Weighted clusters for a compass-type model on an eight-coordinated tetragonal net, K = (−1, −0.2)

Spins 1/2 with Pauli matrices σ = (X, Y, Z) sit on an infinite eight-coordinated tetragonal net. Its 3D cell has two sites (A1, A2), and A2(−1,0,−1) is A2 shifted by (−1,0,−1) cells. Each cell's eight bonds form two symmetry classes:
class 1, K₁ = −1: x-bonds A1–A2, A1–A2(−1,0,−1), A1–A2(0,1,−1), A1–A2(−1,1,1) (making separate nets)
class 2, K₂ = −0.2: y-bonds A1–A1(1,0,0), A1–A1(1,0,−1); z-bonds A2–A2(0,1,0), A2–A2(0,1,1) (making sheets)
H = Σ K σᵞᵢσᵞⱼ counts each bond once. Here γ is the bond's own axis. Bound the ground-state energy per site, e.

Bounds are rounded outwards (lower ones down, upper ones up), and a tiny safety margin can shift even round values. Gaps and percentages come from the printed numbers.

Let k₁, k₂ be the means of ⟨σᵞσᵞ⟩ over each class. Then e = −2k₁ − 0.4 k₂. A symmetry that permutes the bonds' axes permutes X, Y and Z with them, by a rotation that includes time reversal if the permutation is odd. A site's half of its bonds splits by axis into anticommuting sums, with norms (2, 0.4) at A1. Their squares add, so e ≥ −√(2² + 0.4²) ≥ −2.0397.

Any state bounds e from above. These repeat a unit along the given cell vectors, perhaps with commuting or disjoint gates on top, so that interval arithmetic can evaluate them on the infinite lattice.
optimized unit | repeated by | e ≤
two unentangled spins | (1,0,0) (0,1,0) (0,0,1) | −2 + 10⁻⁶
two spins with 8 commuting gates exp(−iθSᶻSᶻ), one a bond, in local axes | (1,0,0) (0,1,0) (0,0,1) | −2.0049
one 16-site cluster | (2,0,0) (0,2,1) (0,0,2) | −2 + 10⁻⁶
one 16-site and one 8-site cluster joined by six 4-site gates | (2,1,0) (1,−1,−3) (0,2,0) | −2.0001

For Anderson's cluster bound, spread one cell's total couplings, −4 for k₁ and −0.8 for k₂, over the matching terms in a cluster, to make an operator W. Averaged over its symmetry copies, ⟨W⟩ = 2e in the ground state, so e ≥ λ/2 for its lowest eigenvalue λ. The weights can be tuned, and other terms added with weights that cancel over equivalent places, since neither changes that average. These are five of 38 clusters tried with tuned weights, each the best trade-off of bound and simplicity in its size range, except III, picked as a weaker contrast:
I, a square with two of its 24 neighbours: A1, A2, A2(0,1,0), A1(1,0,−1), A1(0,0,−1), A2(0,1,1)
II, a square with four of its 24 neighbours: A1, A2, A2(0,1,0), A1(1,0,−1), A1(1,0,0), A2(0,0,−1), A1(0,0,1), A2(0,1,−1)
III, a class-2 square with four of its 24 neighbours: A1, A1(1,0,0), A1(0,0,1), A1(−1,0,1), A2(0,0,−1), A2(−1,1,0), A2(−1,0,1), A2(0,1,1)
IV, a class-1 bond with eight of its 14 neighbours: A1, A2, A1(1,0,0), A2(0,1,0), A1(1,0,−1), A2(0,1,1), A1(1,−1,−1), A2(−1,1,1), A1(−1,0,1), A2(0,−1,−1)
V, a class-1 bond with eight of its 14 neighbours and two further sites: A1, A2, A1(1,0,0), A2(0,1,0), A1(1,0,−1), A2(0,1,1), A1(−1,0,1), A2(0,−1,−1), A1(0,0,1), A2(0,0,−1), A1(1,−1,−1), A2(−1,1,1)

The table has certified lower bounds on e, with the number of free weights in brackets. The gap is from a row's best bound to the best trial state's energy, relative to that energy's magnitude, 2.0049.
cluster | sites | bonds by class | equal weights | tuned weights | added pair terms | added four-site terms | gap | seconds
I | 6 | 2+4 | −2.0221 | −2.0221 (1) | −2.0221 (8) | −2.0221 (16) | 0.86% | 0.1
II | 8 | 5+6 | −2.0131 | −2.0110 (4) | −2.0109 (27) | not run | 0.30% | 0.1
III | 8 | 4+4 | −2.0397 | none free | −2.0397 (3) | none free | 1.7% | 0.3
IV | 10 | 5+6 | −2.0134 | −2.0081 (4) | −2.0081 (28) | not run | 0.16% | 0.4
V | 12 | 7+10 | −2.0137 | −2.0076 (7) | −2.0075 (54) | not run | 0.13% | 5
On V, tuned weights close 69% of the gap from −2.0137 and added pair terms 1.1%. The 6 sites of I beat the 8 of III by 0.0176.

Number the sites of II from 1 to 8. Each row's terms share its weight evenly.
for | terms | equal weight | mean in a ground state of that W | tuned weight
k₁ | 1–2, 3–4 | −1.6 | 0.995 | −0.45
k₁ | 1–8, 3–7 | −1.6 | 0.993 | −0.27
k₁ | 5–6 | −0.8 | 0.990 | −3.28
k₂ | 1–4, 2–3 | −4/15 | 0.057 | −0.06
k₂ | 1–5, 3–6 | −4/15 | 0.057 | −0.39
k₂ | 5–7, 6–8 | −4/15 | 0.085 | −0.35
Equal weights let k₂ be 0.057 on 1–5 but 0.085 on the equivalent 5–7. Tuning gives these two terms the weights −0.20 and −0.18, and both means become 0.057 in a mixture of the tuned W's lowest states. With these rounded weights, interval Cholesky factorization proves W ≥ −4.0219, so e ≥ −2.0110.

The best lower bound is the table's entry for V with added pair terms, whose certificate isn't printed. So −2.0075 ≤ e ≤ −2.0049, which is 0.0049 to 0.0075 below the unentangled state's −2.
uncertified mean | optimum of cluster V | best trial state | difference × coefficient in e
k₁ | 0.9959 | 0.9975 | −0.0032
k₂ | 0.0390 | 0.0249 | 0.0056
The last column adds up to 0.0024, which differs from cluster V's gap of 0.0026 owing to rounding.

Retuning cluster IV, without added terms, at other values of K₂ gives these bounds, beside its uncertified means:
K₂ | e ≥ | k₁ | k₂
−0.8 | −2.2618 | 0.76 | 0.47
−0.6 | −2.1164 | 0.90 | 0.27
−0.4 | −2.0404 | 0.97 | 0.12
0 | −2.0001 | 1.00 | 0.00
0.2 | −2.0081 | 1.00 | −0.04
0.6 | −2.1164 | 0.90 | −0.27
Used as a trial state at another K₂, the original ground state has energy e + (2k₂)(K₂ + 0.2), which can't be below that row's bound. Since e ≤ −2.0049, K₂ = 0 gives k₂ ≥ (−2.0001 + 2.0049)/0.4 ≥ 0.012 and K₂ = −0.4 gives k₂ ≤ (−2.0404 + 2.0049)/(−0.4) ≤ 0.089.